Effective mass along ∇x from the ground state's density, in a centred rectangular lattice with plane group c2mm

In the infinite continuum, H = −∇² + (∇²√ρ)/√ρ has ground state √ρ, where

ρ = 1 − 0.3 C₁ − 0.4 C₂
C₁ = cos x cos y
C₂ = cos 2x

The coordinates are the phases of the reciprocal basis vectors, in which ∇² = ∂x² + 0.5∂y². For small k along ∇x the lowest band is φ|k|². Bound φ = m/m*, which is also a mean-field condensate's superfluid fraction at this density.

Bounds are rounded outwards (lower ones down, upper ones up). Percentages come from the printed numbers.

For periodic u, the state √ρ exp(iκ(x + u)) has energy κ²J, where J = ⟨ρ|∇(x + u)|²⟩ is a mean over the cell. The best u is exact to order κ², so φ = min J. Subdivision and a term-by-term estimate prove 0.3 ≤ ρ ≤ 1.43, so φ ≥ 0.3. By Cauchy–Schwarz, any conserved current also gives a lower bound. A uniform one gives φ ≥ 1/⟨1/ρ⟩ ≥ 0.86, and straight streamlines (Leggett) the mean of each line's harmonic mean, φ ≥ 0.86. At fixed x, ρ averages to 1 − 0.4 cos 2x, so the best u(x) gives the harmonic mean of that, φ ≤ 0.92.

Any u has a residual r = ∇·ρ∇(x + u), and correcting it would lower J by exactly ⟨r (−∇·ρ∇)⁻¹ r⟩. Replacing ρ there by its extremes puts the minimum between J − R/0.3 and J − R/1.43, where R = ⟨r (−∇²)⁻¹ r⟩. These five waves are needed, with −∇²f = tf:

wave | t | mean square
f₁ = sin x cos y | 1.5 | 1/4
f₂ = sin 2x | 4 | 1/2
f₃ = sin 2x cos 2y | 6 | 1/4
f₄ = sin 3x cos y | 9.5 | 1/4
f₅ = sin 4x | 16 | 1/2

∇x·∇C₁ = −f₁ and ∇x·∇C₂ = −2 f₂. So u = 0 has r = 0.3 f₁ + 0.8 f₂ and R = 0.3²×(1/4)/1.5 + 0.8²×(1/2)/4 ≈ 0.09500, giving 0.68 ≤ φ ≤ 0.94, which gains nothing from below. Next vary u in f₁ and f₂.

−∇·(C₁∇f₁) = (1/2) f₂ + (3/4) f₃
−∇·(C₂∇f₁) = (1/4) f₁ + (7/4) f₄
−∇·(C₁∇f₂) = f₁ + 3 f₄
−∇·(C₂∇f₂) = 4 f₅

With coefficients c₁ and c₂, J = 1 − 0.15 c₁ − 0.8 c₂ + 0.35 c₁² − 0.15 c₁c₂ + 2 c₂². Near its minimum, u = 0.26 f₁ + 0.21 f₂ has J ≈ 0.8967 and
r = −0.001 f₁ − 0.001 f₂ + 0.0585 f₃ + 0.371 f₄ + 0.336 f₅.
Then R ≈ 0.007293 (its largest parts being 49.666% from f₄, 48.375% from f₅ and 1.9552% from f₃), so 0.872 ≤ φ ≤ 0.892. The best u has the symmetry of ∇x·∇ρ, and all such waves up to a cutoff give:

symmetrized waves in u | J ≤ | φ ≥ | φ ≤ | width/(1 − φ) | time
2 with t ≤ 4 | 0.897 | 0.872 | 0.892 | 18% | 16 ms
5 with t ≤ 9.5 | 0.893 | 0.876 | 0.890 | 12% | 39 ms
11 with t ≤ 21.5 | 0.8877 | 0.8850 | 0.8871 | 1.9% | 1 ms
25 with t ≤ 48 | 0.88667 | 0.88640 | 0.88662 | 0.19% | 9 ms
56 with t ≤ 102 | 0.8865580 | 0.8865548 | 0.8865573 | 0.0022% | 1 ms

So 1.1279586 ≤ m*/m ≤ 1.1279619. Second order in ρ − 1 gives 1 − 0.09500, which is provably too high, by about 16% of 1 − φ. Along ∇y, φ lies in [0.992, 0.993], so that direction is lighter.

Changing the modulation gives:

ρ | second order | certified φ
1 − 0.15 C₁ − 0.2 C₂ | 0.976 | [0.974, 0.975]
1 + 0.15 C₁ + 0.2 C₂ | 0.976 | [0.976, 0.977]
1 − 0.4 C₂ | 0.920 | [0.916, 0.917]
1 − 0.3 C₁ | 0.985 | [0.984, 0.985]